A gap by homotopy, when a simple bound is too crude: 5 electrons in 5 orbitals of NC···H···F with H 1.46 Å from C and 1.05 Å from F

The reacting complex NC···H···F, with H 1.46 Å from C and 1.05 Å from F, in a straight line. It lies along z. Bond lengths in Å: C–N 1.14. We keep 5 electrons in 5 localized ROHF/def2-SVP orbitals of the doublet, and freeze the other 18. Filled in the mean field: 1 = sp(C), 2 = πy(C–N). Half filled: 3 = πx(C–N). Empty: 4 = πy*(C–N), 5 = πx*(C–N).
H = Σ h_pq E_pq + ½ Σ (pq|rs) (E_pq E_rs − δ_qr E_ps), where E_pq = a†_p↑ a_q↑ + a†_p↓ a_q↓. It is defined by these rounded integrals, in millihartree, with h_pq = h_qp and (pq|rs) = (qp|rs) = (rs|pq). Any others are small, and are set to zero.
h11 = −2461, h22 = −2456, h33 = −2455, h44 = −2107, h55 = −2116, h24 = −83, h35 = −100
(11|11) = 657, (11|22) = 392, (11|33) = 383, (11|44) = 478, (11|55) = 489, (22|22) = 562, (22|33) = 522, (22|44) = 530, (22|55) = 487, (33|33) = 579, (33|44) = 495, (33|55) = 525, (44|44) = 554, (44|55) = 509, (55|55) = 554
(12|12) = 22, (13|13) = 19, (14|14) = 60, (15|15) = 64, (23|23) = 24, (24|24) = 148, (25|25) = 14, (34|34) = 15, (35|35) = 142, (45|45) = 22
(11|24) = 118, (11|35) = 113, (22|24) = −59, (22|35) = −49, (33|24) = −62, (33|35) = −71, (44|24) = 1, (44|35) = −3, (55|24) = 10, (55|35) = 14
(12|14) = 34, (13|15) = 32, (23|25) = −4, (23|34) = −6, (23|45) = 18, (24|35) = 116, (25|34) = 14, (25|45) = 3, (34|45) = 1

The aim is a proved window on the lowest doublet level of one symmetry, starting from an operator below H whose levels can be written down. The exact low levels and their states were computed first, by diagonalization. No proof relies on them, but they were used to pose the problem, and help to choose the symmetry, where to start, which bounds to try or keep and when to stop. A ket such as |2udu0⟩ is the normalized, spin-adapted configuration with those occupations n1, n2, …, where u and d are single electrons that raise and lower the running spin by ½ (Condon–Shortley phases, creators in orbital order). Numbers are shown rounded, so 0.00 need not be exactly zero, and bounds are rounded outwards. Any number whose inputs aren't all shown comes from unrounded values, and a list of the lowest or largest may stop within a tie.

Setting up
Every term of H conserves the parity of n1 and of n2 + n4. E₁ ≤ E₂ ≤ … are the levels of H on the 20 doublet configurations of 5 electrons with n1 even and n2 + n4 even.
Measure energies from ⟨22u00|H|22u00⟩ = 2h11 + 2h22 + h33 + (11|11) + (22|22) + 4(11|22) + 2(11|33) + 2(22|33) − 2(12|12) − (13|13) − (23|23) = −2·2461 − 2·2456 − 2455 + 657 + 562 + 4·392 + 2·383 + 2·522 − 2·22 − 19 − 24 = −7779. The mean field of |22u00⟩, F_pq = h_pq + Σ_r n_r [(pq|rr) − ½(pr|rq)], has F11 = −668.5, F22 = −622, F33 = −398.5, F44 = 188.5, F55 = 212 and F35 = −35.5, with the rest at most 1 in size.
The lowest diagonal energies:
  |22u00⟩ at 0, |2020u⟩ at 383, |2udu0⟩ at 390.5, |2200u⟩ at 446

A trial state for E₁
Let ψ be the normalized lowest state in a trial space of selected configurations, with the mean μ (an upper bound), the residual r = (H − μ)ψ and the variance σ² = |r|². Select |22u00⟩. Then μ = 0.0 and σ² = 54900. Adding a configuration f, with residual r and Δ = H_ff − μ, should lower μ by the second-order gain √(Δ²/4 + r²) − Δ/2 ≈ r²/Δ. Each addition cancels its share of σ², but brings new residuals.
Candidates to add:
  |2u0du⟩ (πy πx → πy* πx*): r = 154, Δ = 1063, gain 22, share 43%
  |20u20⟩ (πy² → πy*²): r = 148, Δ = 913, gain 23, share 40%
  |02u20⟩: r = 60, Δ = 1133, gain 3.2, share 7%
  |02u02⟩: r = 64, Δ = 1144, gain 3.6, share 7%
Add |2u0du⟩ and |20u20⟩, the best two of these for μ. Then μ = −38.8 and σ² = 10400. If the first level is E and the second is at least β > μ, then ⟨(H − E)(H − β)⟩ ≥ 0 gives Temple's bound E ≥ μ − σ²/(β − μ), whose last term is the loss.

Dropping every square
For any occupations ν, put ρ_pp = n_p − ν_p and, for p < q, ρ_pq = E_pq + E_qp. With a and b running over these pairs, H = c + Σ u_a ρ_a + W, where W = ½ Σ (a|b) ρ_a ρ_b and u_pq = h_pq + Σ_r [ν_r (pq|rr) − ½(pr|rq)]. Any part of W with a positive definite matrix is a sum of squares and can be dropped, as in Onsager's argument.
Take ν from |22u00⟩, so that u_pq = F_pq + ½ Σ_r (ν_r − 1)(pr|rq):
  u11 = −668.5 + ½(657 + 22 − 60 − 64) = −391
  u22 = −622 + ½(22 + 562 − 148 − 14) = −411
  u33 = −398.5 + ½(19 + 24 − 15 − 142) = −455.5
  u44 = 188.5 + ½(60 + 148 − 554 − 22) = 4.5
  u55 = 212 + ½(64 + 14 − 22 − 554) = −37
  u24 = −13.5, u35 = −29
There W has the mean ½ Σ (pq|pq)⟨ρ_pq²⟩ = ½·19 + 60 + 64 + ½·24 + 148 + 14 + ½·15 + ½·142 = 386, so c = −386. The matrix (a|b) is positive definite, by an exact check, so W ≥ 0. That leaves the one-electron operator 1673.5 + Σ u_pq E_pq. Rotating the orbitals within each symmetry to diagonalize u turns its diagonal into −391.0, −411.4, −457.5, 4.9 and −35.0. The lowest fillings in this sector:
  22100, one doublet: 1673.5 − 2·391.0 − 2·411.44 − 457.5 = −388.9
  02201, one doublet: −388.9 + 2·391.0 − 457.5 − 35.0 = −99.4
  20201, one doublet: −388.9 + 2·411.44 − 457.5 − 35.0 = −58.5
  21110, two doublets: −388.9 + 411.44 + 4.94 = 27.5
  22001, one doublet: −388.9 + 457.5 − 35.0 = 33.6
  01211, two doublets: −388.9 + 2·391.0 + 411.44 − 457.5 + 4.94 − 35.0 = 317.0
  02102, one doublet: −388.9 + 2·391.0 − 2·35.0 = 323.1
So E₁ ≥ −389, E₂ ≥ −100, E₆ ≥ 33 and E₇ ≥ 317. With β = −100, which isn't above μ, there's no bound yet.

Putting the squares back gradually
Call that one-electron operator B. As V = H − B ≥ 0, every level of H(s) = B + sV rises with s. So start from a level of B that is high enough, and raise s, so that the level below rises towards it. A lower bound on that level there holds for all larger s, which leaves one level fewer to follow (Goerisch's and Plum's homotopy).
The eigenvalues θ₁ ≤ θ₂ ≤ … of H in a trial space of selected configurations (Ritz values) bound the levels from above. Their unit vectors φ_k, with the largest coefficient positive, have residuals r_k = (H − θ_k)φ_k outside that space. Lehmann's bound is Temple's for m states at once. If level m + 1 is at least β > θ_m, then levels 1 to m are at least the eigenvalues, in order, of the matrix L_kl = θ_k δ_kl − r_k·r_l/√((β − θ_k)(β − θ_l)). For every s, select the 18 configurations with at most three electrons moved from |22u00⟩. Each bound is L's top eigenvalue. At each stage, scan all the remaining s up to 1, in steps of 0.02, and take the one with the highest bound plus 15s, which favours long steps. The rows show that s, up to two others near it and the one nearest the estimate. The homotopy was run from each of B's levels 3 to 8, in each of two trial spaces. The run below was picked, among those of at most four stages that raise s at least twice, for a wide gap at a low cost.
At s = 0, θ₆ = 34 belongs to 1.00|2200u⟩ − 0.07|22u00⟩ + …, in which ⟨V⟩ = 419. So it should reach β = 317 near s = 283/419 = 0.68. From the scan:
  s = 0.44: θ₆ = 301.6, L66 = 301.6 − 2.85/15.4 = 301.4, level 6 ≥ 301
  s = 0.46: θ₆ = 313.2, L66 = 313.17 − 3.54/3.83 = 312.25, level 6 ≥ 312
  s = 0.48: θ₆ = 324.7, too far
  s = 0.68: θ₆ = 437.8, too far
Take s = 0.46, so E₆ ≥ 312.
At s = 0.46, θ₅ = 275 belongs to 0.91|0220u⟩ + 0.27|0u2du⟩ + …, in which ⟨V⟩ = 731. So it should reach β = 312 near s = 0.46 + 37/731 = 0.51. From the scan:
  s = 0.46: θ₅ = 274.8, L55 = 274.8 − 2043/37.2 = 219.9, the other entries lift the top eigenvalue to 220.8, level 5 ≥ 220
  s = 0.5: θ₅ = 303.9, L55 = 303.926 − 2420/8.074 = 4.2, the other entries lift the top eigenvalue to 194.6, level 5 ≥ 194
  s = 0.52: θ₅ = 318.4, too far
Take s = 0.46, so E₅ ≥ 220.
At s = 0.46, θ₄ = 182 belongs to 0.68|2200u⟩ + 0.62|2udu0⟩ + …, in which ⟨V⟩ = 341. So it should reach β = 220 near s = 0.46 + 38/341 = 0.57. From the scan:
  s = 0.5: θ₄ = 195.4, L44 = 195.4 − 109/24.6 = 191.0, the other entries lift the top eigenvalue to 191.8, level 4 ≥ 191
  s = 0.54: θ₄ = 209.4, L44 = 209.35 − 175.6/10.65 = 192.9, the other entries lift the top eigenvalue to 198.3, level 4 ≥ 198
  s = 0.58: θ₄ = 223.6, too far
Take s = 0.54, so E₄ ≥ 198.
At s = 0.54, θ₃ = 179 belongs to 0.69|2udu0⟩ − 0.50|2uud0⟩ + …, in which ⟨V⟩ = 309. So it should reach β = 198 near s = 0.54 + 19/309 = 0.60. From the scan:
  s = 0.54: θ₃ = 179.0, L33 = 179.0 − 251/19.0 = 165.8, the other entries lift the top eigenvalue to 175.1, level 3 ≥ 175
  s = 0.58: θ₃ = 191.8, L33 = 191.76 − 497/6.24 = 112.1, the other entries lift the top eigenvalue to 182.4, level 3 ≥ 182
  s = 0.6: θ₃ = 198.4, too far
Take s = 0.58, so E₃ ≥ 182. There θ₂ = 180.1 leaves no room for another step, but the same matrix gives E₂ ≥ 70.

Closing the window on E₁
With β = 70, E₁ ≥ −38.8 − 10400/109 = −135. From here, aim for a window of at most 2 on E₁.

Improving the trial state for E₁
The largest |r| are 63 on |02u02⟩, 56 on |02u20⟩ and 33 on |2002u⟩. Totals above each cut:
  above 50: two configurations, gain 6.0, share 69%
  above 30: four configurations, gain 7.8, share 89%
  above 10: eight configurations, gain 9.3, share 98%
  above 5: 11 configurations, gain 9.4, share 99.6%
This step's goal is to bring the window on E₁ below 1.8. Of the cuts on |r| that were tried (50, 30, 20 and 10), take the highest that meets the goal. Add all above 10, and then any whose new residuals are above it, which takes the trial space from three to 16 configurations. Then μ = −49.41 and σ² = 112. So E₁ ≥ −49.408 − 112/119.4 = −50.35.

Result
So E₁ lies in [−50.35, −49.4], a window of 0.95. Diagonalization gives E₁ = −49.647 and E₂ = 290 (computed).

A second case: 4 electrons in a triplet, with the same Hamiltonian

The aim is a proved window on the lowest triplet level of one symmetry, starting from an operator below H whose levels can be written down. Again the exact levels and states were used to pose the problem, and help to choose the symmetry, where to start, which bounds to try or keep and when to stop.

Setting up
Every term of H conserves the parity of n1 and of n2 + n4. E₁ ≤ E₂ ≤ … are the levels of H on the 12 triplet configurations of 4 electrons with n1 odd and n2 + n4 odd.
Measure energies from ⟨uu200|H|uu200⟩ = h11 + h22 + 2h33 + (33|33) + (11|22) + 2(11|33) + 2(22|33) − (12|12) − (13|13) − (23|23) = −2461 − 2456 − 2·2455 + 579 + 392 + 2·383 + 2·522 − 22 − 19 − 24 = −7111. The mean field of |uu200⟩ has F11 = −1004.5, F22 = −774, F33 = −992.5, F44 = −228, F55 = −271, F24 = −129.5 and F35 = −121.
The lowest diagonal energies:
  |uu200⟩ at 0
  ⟨udu0u|H|udu0u⟩ = F55 − F33 − (33|55) + 2(12|12) = −271 + 992.5 − 525 + 2·22 = 240.5 (πx → πx*)
  |u20u0⟩ at 285
  ⟨uud0u|H|uud0u⟩ = F55 − F33 − (33|55) + (13|13) − ⅓(15|15) + (23|23) − ⅓(25|25) + ⅔(35|35) = −271 + 992.5 − 525 + 19 − ⅓·64 + 24 − ⅓·14 + ⅔·142 = 308.2

A trial state for E₁
Select |uu200⟩. Then μ = 0.0 and σ² = 88900.
Candidates to add:
  |uuu0d⟩: r = −124, Δ = 429, gain 33, share 17%
  |uud0u⟩: r = 122, Δ = 308, gain 42, share 17%
  |uu002⟩ (πx² → πx*²): r = 142, Δ = 760, gain 26, share 23%
  |u02u0⟩ (πy → πy*): r = −117, Δ = 352, gain 35, share 15%
  |u0uud⟩ (πy πx → πy* πx*): r = −134, Δ = 833, gain 21, share 20%
  |u0duu⟩: r = 72, Δ = 707.5, gain 7.3, share 6%
Add all but |uuu0d⟩ and |u0duu⟩, the best four of these for μ. Then μ = −91.99 and σ² = 6590. Choosing by gain gives μ = −88.9, σ² = 13700. Choosing by share gives μ = −88.1, σ² = 8440.

Dropping every square
Take ν from |uu200⟩, so that u_pq = F_pq + ½ Σ_r (ν_r − 1)(pr|rq):
  u11 = −1004.5 + ½(19 − 60 − 64) = −1057
  u22 = −774 + ½(24 − 148 − 14) = −843
  u33 = −992.5 + ½(579 − 15 − 142) = −781.5
  u44 = −228 + ½(15 − 554 − 22) = −508.5
  u55 = −271 + ½(142 − 22 − 554) = −488
  u35 = −121 + ½(−71 − 1 − 14) = −164
  u24 = −134.5
There W has the mean ½ Σ (pq|pq)⟨ρ_pq²⟩ = ½·19 + ½·60 + ½·64 + ½·24 + ½·148 + ½·14 + 15 + 142 = 321.5, so c = −321.5. The matrix (a|b) is positive definite, by an exact check, so W ≥ 0. That leaves the one-electron operator 3141.5 + Σ u_pq E_pq. Rotating the orbitals within each symmetry to diagonalize u turns its diagonal into −1057.0, −890.4, −854.8, −461.1 and −414.7. The lowest fillings in this sector:
  11200, one triplet: 3141.5 − 1057.0 − 890.4 − 2·854.8 = −515.5
  12010, one triplet: −515.5 − 890.4 + 2·854.8 − 461.1 = −157.4
  10210, one triplet: −515.5 + 890.37 − 461.13 = −86.3
  11101, three triplets: −515.5 + 854.8 − 414.7 = −75.4
  11020, one triplet: −515.5 + 2·854.8 − 2·461.1 = 271.9
  10111, three triplets: −515.5 + 890.4 + 854.8 − 461.1 − 414.7 = 353.9
  11002, one triplet: −515.5 + 2·854.82 − 2·414.68 = 364.8
So E₁ ≥ −516, E₂ ≥ −158, E₇ ≥ 271 and E₈ ≥ 353. With β = −158, which isn't above μ, there's no bound yet.

Putting the squares back gradually
For every s, select the 11 configurations with at most two electrons moved from |uu200⟩. The homotopy was run from each of B's levels 3 to 8. The run below was picked, among those of at most four stages that raise s at least twice, for a wide gap at a low cost.
At s = 0, θ₇ = 272 belongs to 0.94|uu020⟩ + 0.33|u20u0⟩, in which ⟨V⟩ = 407. So it should reach β = 353 near s = 81/407 = 0.20. From the scan:
  s = 0.14: θ₇ = 329.2, L77 = 329.2 − 0.936/23.8 = 329.2, level 7 ≥ 329
  s = 0.18: θ₇ = 345.7, L77 = 345.71 − 1.86/7.29 = 345.5, level 7 ≥ 345
  s = 0.2: θ₇ = 354.0, too far
Take s = 0.18, so E₇ ≥ 345.
At s = 0.18, θ₆ = 51.2 belongs to 0.48|uu200⟩ − 0.47|uuu0d⟩ + …, in which ⟨V⟩ = 560. So it should reach β = 345 near s = 0.18 + 293.8/560 = 0.70. From the scan:
  s = 0.54: θ₆ = 273.0, L66 = 273.0 − 1130/72.0 = 257.3, level 6 ≥ 257
  s = 0.56: θ₆ = 286.2, L66 = 286.2 − 1680/58.8 = 257.6, the other entries lift the top eigenvalue to 258.1, level 6 ≥ 258
  s = 0.6: θ₆ = 312.8, L66 = 312.8 − 3097/32.2 = 216.6, the other entries lift the top eigenvalue to 219.6, level 6 ≥ 219
  s = 0.7: θ₆ = 379.8, too far
Take s = 0.56, so E₆ ≥ 258.
At s = 0.56, θ₅ = 133 belongs to 0.76|udu0u⟩ + 0.48|uud0u⟩ + …, in which ⟨V⟩ = 349. So it should reach β = 258 near s = 0.56 + 125/349 = 0.92. From the scan:
  s = 0.8: θ₅ = 221.4, L55 = 221.4 − 650/36.6 = 203.6, the other entries lift the top eigenvalue to 214.3, level 5 ≥ 214
  s = 0.88: θ₅ = 253.8, L55 = 253.7555 − 878/4.2445 = 46.9, the other entries lift the top eigenvalue to 241.1, level 5 ≥ 241
  s = 0.9: θ₅ = 261.9, too far
  s = 0.92: θ₅ = 270.0, too far
Take s = 0.88, so E₅ ≥ 241. There θ₄ = 241.0 leaves no room for another step, but the same matrix gives E₄ ≥ 198. There θ₃ = 198.9 leaves no room for another step, but the same matrix gives E₃ ≥ 174.
At s = 0.88, θ₂ = 167 belongs to 0.61|udu0u⟩ − 0.52|uuu0d⟩ + …, in which ⟨V⟩ = 245. So it should reach β = 174 near s = 0.88 + 7/245 = 0.91. From the scan:
  s = 0.88: θ₂ = 167.3, L22 = 167.32 − 1083/6.68 = 5.2, the other entries lift the top eigenvalue to 15.2, level 2 ≥ 15
  s = 0.9: θ₂ = 172.2, L22 = 172.189 − 1164/1.811 = −470.5, the other entries lift the top eigenvalue to −122.5, level 2 ≥ −123
  s = 0.92: θ₂ = 177.0, too far
Take s = 0.88, so E₂ ≥ 15.

Closing the window on E₁
With β = 15, E₁ ≥ −91.99 − 6590/107 = −154. From here, aim for a window of at most 10 on E₁.

Improving the trial state for E₁
The largest |r| are 53 on |uuu0d⟩, 50 on |u00u2⟩ and 23 on |udu0u⟩. This step's goal is to bring the window on E₁ below 9.2. Of the cuts on |r| that were tried (50, 30 and 20), take the highest that meets the goal. Add all above 20, which takes the trial space from five to nine configurations. Then μ = −103.89 and σ² = 241. So E₁ ≥ −103.89 − 241.5/118.9 = −105.93.

Result
So E₁ lies in [−105.93, −103.89], a window of 2.04. Diagonalization gives E₁ = −104.203 and E₂ = 194 (computed).